A local average in the Ising antiferromagnet in a field on a three-dimensional net with coordination 4

The infinite net has sites A to E in each cell (x,y,z). The bonds are A–B, A–C(−1,0,0), A–D, A–D(0,0,−1), B–C, B–E, B–E(0,0,−1), C–D(1,−1,0), C–E(0,−1,0), D–E and their translates, where a bare letter means cell 0. Each site has a spin + or −, and δᵢⱼ is 1 for equal spins and 0 otherwise, while uᵢ is 1 for + and 0 for −. The Boltzmann weight has a factor (2/3)^δᵢⱼ for each bond and 3^uᵢ for each site. Up to a shift of the energy's zero, that is H = −ΣJσᵢσⱼ − hΣσᵢ with βJ = −0.203 and βh = 0.549. Bound ⟨uᵢ⟩ on site D, averaged over the lattice's symmetries, in any periodic Gibbs state.

Bounds are rounded outwards (lower ones down, upper ones up), and the gaps between them come from the printed numbers.

Averaging over lattice symmetries keeps a state Gibbs. In a Gibbs state any finite set of free sites has Boltzmann probabilities given its boundary (the Dobrushin–Lanford–Ruelle equations), but the boundary's distribution is unknown. So any quantity's average lies between its least and greatest conditional mean, and terms that average to zero by symmetry may be added to it first. The tables give these conditional means, with one boundary state for each distinct row of means, and in each ⟨X⟩ is the wanted average.

Let site 0 = A be free, with the boundary 1 = B, 2 = C(−1,0,0), 3 = D, 4 = D(0,0,−1). Take X = u₀ and Y = (u₁ + u₃ + u₄)/3. By symmetry ⟨X⟩ = ⟨Y⟩.
boundary | odds +:− | X | Y | X − (1/3)(X − Y)
++++ | 16:27 | 16/43 | 1 | 0.581
+++− | 4:3 | 4/7 | 2/3 | 0.603
++−− | 3:1 | 3/4 | 1/3 | 0.611
+−++ | 4:3 | 4/7 | 1 | 0.714
+−+− | 3:1 | 3/4 | 2/3 | 13/18
+−−− | 27:4 | 27/31 | 1/3 | 0.692
−+−− | 27:4 | 27/31 | 0 | 18/31
−−−− | 243:16 | 243/259 | 0 | 0.625
X − (1/3)(X − Y) is least at −+−−, so ⟨X⟩ ≥ 18/31. X − (1/3)(X − Y) is greatest at +−+−, so ⟨X⟩ ≤ 13/18.

Let sites 0 = C(−1,0,0) and 1 = A be free, with the boundary 2 = B(−1,0,0), 3 = D(0,−1,0), 4 = E(−1,−1,0), 5 = B, 6 = D, 7 = D(0,0,−1). Take X = u₁, Y = (u₆ + u₇)/2, V = u₅ and W = (u₂ + u₃ + u₄ + u₅ + u₆ + u₇)/6. By symmetry ⟨X⟩ = ⟨Y⟩, ⟨X⟩ = ⟨V⟩ and ⟨X⟩ = ⟨W⟩.
boundary | odds ++:+−:−+:−− | X | Y | V | W | X − (3/10)(X − Y) − (1/11)(X − V) + (1/8)(X − W) | X − (7/25)(X − Y) − (6/43)(X − V) + (4/35)(X − W)
++++++ | 64:108:108:81 | 172/361 | 1 | 1 | 1 | 0.616 | 0.636
+++++− | 16:12:27:9 | 43/64 | 1/2 | 1 | 5/6 | 0.630 | 0.651
++++−− | 48:16:81:12 | 129/157 | 0 | 1 | 2/3 | 0.611 | 0.634
+++−++ | 16:12:27:9 | 43/64 | 1 | 0 | 5/6 | 0.689 | 5473/8400
+++−+− | 48:16:81:12 | 129/157 | 1/2 | 0 | 2/3 | 0.670 | 0.635
+++−−− | 432:64:729:48 | 0.912 | 0 | 0 | 1/2 | 0.607 | 0.576
++−+++ | 16:27:12:9 | 7/16 | 1 | 1 | 5/6 | 0.608 | 0.628
++−++− | 4:3:3:1 | 7/11 | 1/2 | 1 | 2/3 | 0.625 | 0.645
++−+−− | 36:12:27:4 | 63/79 | 0 | 1 | 1/2 | 0.614 | 0.636
++−−++ | 4:3:3:1 | 7/11 | 1 | 0 | 2/3 | 0.684 | 0.646
++−−+− | 36:12:27:4 | 63/79 | 1/2 | 0 | 1/2 | 0.673 | 0.637
++−−−− | 324:48:243:16 | 567/631 | 0 | 0 | 1/3 | 0.618 | 0.586
+−−+++ | 48:81:16:12 | 64/157 | 1 | 1 | 2/3 | 0.6068 | 0.627
+−−++− | 36:27:12:4 | 48/79 | 1/2 | 1 | 1/2 | 0.624 | 0.645
+−−+−− | 81:27:27:4 | 108/139 | 0 | 1 | 1/3 | 0.620 | 0.641
+−−−++ | 36:27:12:4 | 48/79 | 1 | 0 | 1/2 | 0.684 | 0.645
+−−−+− | 81:27:27:4 | 108/139 | 1/2 | 0 | 1/3 | 0.679 | 0.642
+−−−−− | 729:108:243:16 | 243/274 | 0 | 0 | 1/6 | 0.630 | 0.597
−−−+++ | 432:729:64:48 | 0.3896 | 1 | 1 | 1/2 | 0.614 | 0.633
−−−++− | 324:243:48:16 | 372/631 | 1/2 | 1 | 1/3 | 0.632 | 0.651
−−−+−− | 729:243:108:16 | 0.764 | 0 | 1 | 1/6 | 0.631 | 0.651
−−−−++ | 324:243:48:16 | 372/631 | 1 | 0 | 1/3 | 0.691 | 0.651
−−−−+− | 729:243:108:16 | 0.7637 | 1/2 | 0 | 1/6 | 0.690 | 0.6515
−−−−−− | 6561:972:972:64 | 0.879 | 0 | 0 | 0 | 0.645 | 0.611
X − (3/10)(X − Y) − (1/11)(X − V) + (1/8)(X − W) is least at +−−+++, so ⟨X⟩ ≥ 0.6068. X − (7/25)(X − Y) − (6/43)(X − V) + (4/35)(X − W) is greatest at +++−++, so ⟨X⟩ ≤ 5473/8400.

Using every such identity gives a linear program for the boundary states' probabilities. Each row below adds one set of free sites, which replaces any that it contains. Gaps are relative to |⟨uᵢ⟩ − 1/2|, the distance from random states, which is 0.135 at the last row's midpoint.
region added | unknowns | ⟨uᵢ⟩ ≥ | ⟨uᵢ⟩ ≤ | gap | time
each single site | 19 | 0.599 | 0.650 | 38% | 0.01 s
A, B | 31 | 0.616 | 0.646 | 22% | <0.01 s
D(0,0,−1), A | 67 | 0.627 | 0.644 | 13% | 0.02 s
C(−1,0,0), A | 108 | 0.628 | 0.642 | 10% | 0.04 s
D(0,0,−1), A, B | 176 | 0.6314 | 0.6397 | 6.1% | 0.06 s
A, D, A(0,0,1) | 320 | 0.6317 | 0.6390 | 5.4% | 0.1 s
D(0,0,−1), E(0,0,−1), A, B | 268 | 0.6317 | 0.6389 | 5.3% | 0.09 s
A, B, D, E, A(0,0,1) | 560 | 0.6325 | 0.6384 | 4.4% | 0.6 s
A, B, D, E, A(0,0,1), B(0,0,1) | 336 | 0.6325 | 0.6384 | 4.4% | 0.4 s

In row 8, the range is [0.4412, 0.8221] from one region and its own symmetries alone, [0.6267, 0.6448] with identities between single sites and [0.6325, 0.6385] with those between pairs. With the weight (2/3)^(δᵢⱼ) changed to w^(δᵢⱼ), row 8 gives [0.5165, 0.5834] at w = 1/3, [0.5698, 0.5984] at w = 1/2, [0.6780, 0.6791] at w = 4/5 and [0.7042, 0.7045] at w = 7/8.